Four protons and four neutrons in the 0g9/2 shell with an attraction in J = 5 pairs alone: bounds on the lowest I = 2, T = 0 level

Four protons and four neutrons occupy one j = 9/2 orbit, a finite basis of 20 states. In MeV,
H = −n₅,
where n_J counts the pairs of angular momentum J = 0, …, 9 (isospin 1 for even J, 0 for odd). The lowest level thus has as many J = 5 pairs as its quantum numbers permit. Bound E, the lowest of the 41 levels with total spin I = 2 and isospin T = 0.

After allowing for any numerical error, bounds are rounded outwards (lower ones down, upper ones up), and the certificate's collected terms down. Gaps and percentages come from the printed numbers.

⟨H⟩ depends only on the mean n_J ≥ 0, so minimizing it under any conditions that every state obeys bounds E from below. There are 8·7/2 = 28 pairs, so E ≥ 28·(−1) = −28. Written as a sum over pairs, T² fixes Y = n₀ + n₂ + n₄ + n₆ + n₈ at T(T + 1)/2 + 3·8·6/8 = 18. Likewise I² fixes X = 2 n₁ + 6 n₂ + 12 n₃ + 20 n₄ + 30 n₅ + 42 n₆ + 56 n₇ + 72 n₈ + 90 n₉ at I(I + 1) + 8·6·j(j + 1) = 6 + 1188 = 1194. These sum rules give −10.00, at n₅ = 10, n₆ = 67/5 and n₈ = 23/5.

The square of the rank-k multipole operator (k = 2, …, 9) can't be negative. Recoupled into pairs, it is G_k = 8 + 2 Σ R_k(J) n_J ≥ 0, with R_k(J) = −10(−1)^J{9/2 9/2 J; 9/2 9/2 k} (a 6j symbol). The isovector one (k ≥ 1) is G′_k = 24 + 2 (Σ_(J even) − 3 Σ_(J odd)) R_k(J) n_J ≥ 0. The SO(5) quasi-spin Casimir gives n₀ = [(8 − v)(18 − v)/4 + t(t + 1)]/10 at seniority v and reduced isospin t. State counting allows (v, t) = (2, 1), (4, 2), (4, 0), (6, 1) and (8, 0), with n₀ = 13/5, 2, 7/5, 4/5 and 0, so n₀ ≤ 13/5.

Of these 18 inequalities the minimum violates five. Each step imposes the violated one that raises the bound most. Only the closest runners-up are named, and bounds come from the unrounded minima.
1. G₅ = 8 − (858 n₀ + 338 n₁ − 247 n₂ − 387 n₃ − 17 n₄ + 339 n₅ + 104 n₆ − 376 n₇ + 204 n₈ − 36 n₉)/429 is −5.34 there. Imposing G₅ ≥ 0 gives E ≥ −9.02, at n₂ ≈ 6.48, n₅ ≈ 9.01, n₇ ≈ 0.989 and n₈ ≈ 11.52. In its place, G′₃ (which was −2.6) would give −9.58, G₂ (which was −12) would give no gain and G₆ (which was −1.8) would give no gain.
2. G′₃ = 24 − (6006 n₀ − 13650 n₁ + 2093 n₂ + 1665 n₃ − 2429 n₄ + 8127 n₅ − 1120 n₆ − 4704 n₇ + 2940 n₈ + 5292 n₉)/3003 is −14.6 there. Imposing G′₃ ≥ 0 gives E ≥ −8.03, at n₂ ≈ 1.690, n₄ ≈ 6.575, n₅ ≈ 8.021, n₇ ≈ 1.979 and n₈ ≈ 9.735. In its place, G₄ (which was −1.6) would give −8.87 and G₃ (which was −0.18) would give −9.00.
3. G′₇ = 24 − (43758 n₀ + 17238 n₁ − 21216 n₂ − 34272 n₃ + 11288 n₄ + 57528 n₅ + 12597 n₆ + 13809 n₇ + 927 n₈ + 243 n₉)/21879 is −0.51 there. Imposing G′₇ ≥ 0 gives E ≥ −7.96, at n₁ ≈ 0.0968, n₂ ≈ 1.91, n₄ ≈ 6.22, n₅ ≈ 7.96, n₇ ≈ 1.95 and n₈ ≈ 9.86. In its place, G₄ (which was −5.1) would give no gain.
4. G₄ = 8 + (2574 n₀ + 1534 n₁ + 39 n₂ − 1041 n₃ − 1051 n₄ − 51 n₅ + 984 n₆ + 664 n₇ − 1116 n₈ + 324 n₉)/1287 is −4.77 there. Imposing G₄ ≥ 0 gains nothing, but moves the minimum to n₁ ≈ 0.0968, n₂ ≈ 2.36, n₄ ≈ 4.08, n₅ ≈ 7.96, n₆ ≈ 2.75, n₇ ≈ 1.95 and n₈ ≈ 8.82.
5. G₂ = 8 + (66 n₀ + 58 n₁ + 43 n₂ + 23 n₃ + n₄ − 19 n₅ − 32 n₆ − 32 n₇ − 12 n₈ + 36 n₉)/33 is −0.98 there. Imposing G₂ ≥ 0 gives E ≥ −7.85, at n₁ ≈ 0.261, n₂ ≈ 2.69, n₄ ≈ 3.70, n₅ ≈ 7.85, n₆ ≈ 2.47, n₇ ≈ 1.89 and n₈ ≈ 9.14.
Now all 18 hold, and G′₇ is no longer tight. For a certificate, subtract the conditions with rounded multipliers, collect terms, and give all 28 pairs the lowest coefficient:
H ≥ H − 0.192 G₅ − 0.1216 G′₃ − 0.04162 G₄ − 0.1121 G₂ − 0.4473 (Y − 18) − 0.006974 (X − 1194)
≥ 10.6941 − 0.1276 n₀ − 0.6621 n₁ − 0.6623 n₂ − 0.2340 n₃ − 0.6622 n₄ − 0.6623 n₅ − 0.6622 n₆ − 0.6621 n₇ − 0.6623 n₈ − 0.5623 n₉
≥ 10.6941 − 28·0.6623 ≥ −7.86. The unrounded certificate, which isn't printed, proves the stronger −7.85.
Leaving out one group at a time, the linear program falls to −8.87 without the G′_k, to −8.30 without the odd-rank G_k and to −7.96 without the even-rank G_k, and can spare seniority.

Trial states in this sector bound E from above. One of greatest G₂, with n_J ≈ 1.71, 1.13, 3.78, 1.59, 4.86, 1.13, 1.61, 1.10, 6.04, 5.05, gives E ≤ −1.13. The best I = 2, T = 0 vector in 2,486 determinants (80 ms), with n_J ≈ 0.13, 0.53, 2.76, 0.86, 3.76, 4.88, 4.88, 1.84, 6.47, 1.90, gives E ≤ −4.87. The best vector's excess of 2.99 MeV over −7.86 comes from the certificate's terms (multiplier times value in the unrounded state), led by 0.1216·8.61 for G′₃ (35%), 0.192·3.50 for G₅ (22%), 0.1121·3.89 for G₂ (15%), 0.4283·0.857 for n₃ (12%) and 0.1·1.90 for n₉ (6%).

For O of the form a†a†a† (T1) or a†a†a (T2), the three-body terms of O†O + OO† ≥ 0 cancel, which leaves 49 matrix conditions on the n_J, of size ≤ 10. Step 5 violates 23, above all T2 at rank 5/2 and isospin 1/2. That one implies −40 n₀ + 6 n₁ + 63 n₂ + 155 n₃ + 13 n₄ − 48 n₅ + n₆ + 17 n₇ − 14 n₈ + 25 n₉ ≥ 0, where step 5 has −251, and this cut alone gives −6.98. With all 49, a minimum (uncertified) has n_J ≈ 0.00, 0.57, 3.14, 0.59, 3.23, 5.71, 4.34, 1.70, 7.29, 1.44.
conditions | E ≥ | gap | time
sum rules | −10.00 | 179% | <1 ms
linear program | −7.85 | 104% | 2 ms
+ T1 | −7.79 | 102% | 30 ms
+ T2 | −5.71 | 29% | 70 ms
Gaps to the upper bound are shares of the 2.87 MeV of binding below −2.00, the mean energy of all T = 0 states. So −5.71 ≤ E ≤ −4.87 MeV, with the lower bound from the T2 row, whose own certificate isn't printed.

Nearby spins have these numbers of levels, two lower bounds and upper bound.
I | levels | linear program | + T1, T2 | E ≤
0 | 16 | −7.89 | −5.75 | −5.27
1 | 14 | −7.88 | −5.74 | −3.81
2 | 41 | −7.85 | −5.71 | −4.87
3 | 39 | −7.81 | −5.67 | −4.23
4 | 62 | −7.75 | −5.62 | −4.78
5 | 54 | −7.69 | −5.56 | −4.41
6 | 72 | −7.60 | −5.48 | −4.55
7 | 60 | −7.50 | −5.39 | −4.57
The lowest T = 0 level lies at or below −5.27. Run on all 24 possible spins, listed or not, the linear program leaves I ≤ 18 for it, the least bound among the rest being −5.03 at I = 19. Adding T1 and T2 leaves I ≤ 8, the least bound among the rest being −5.17 at I = 9.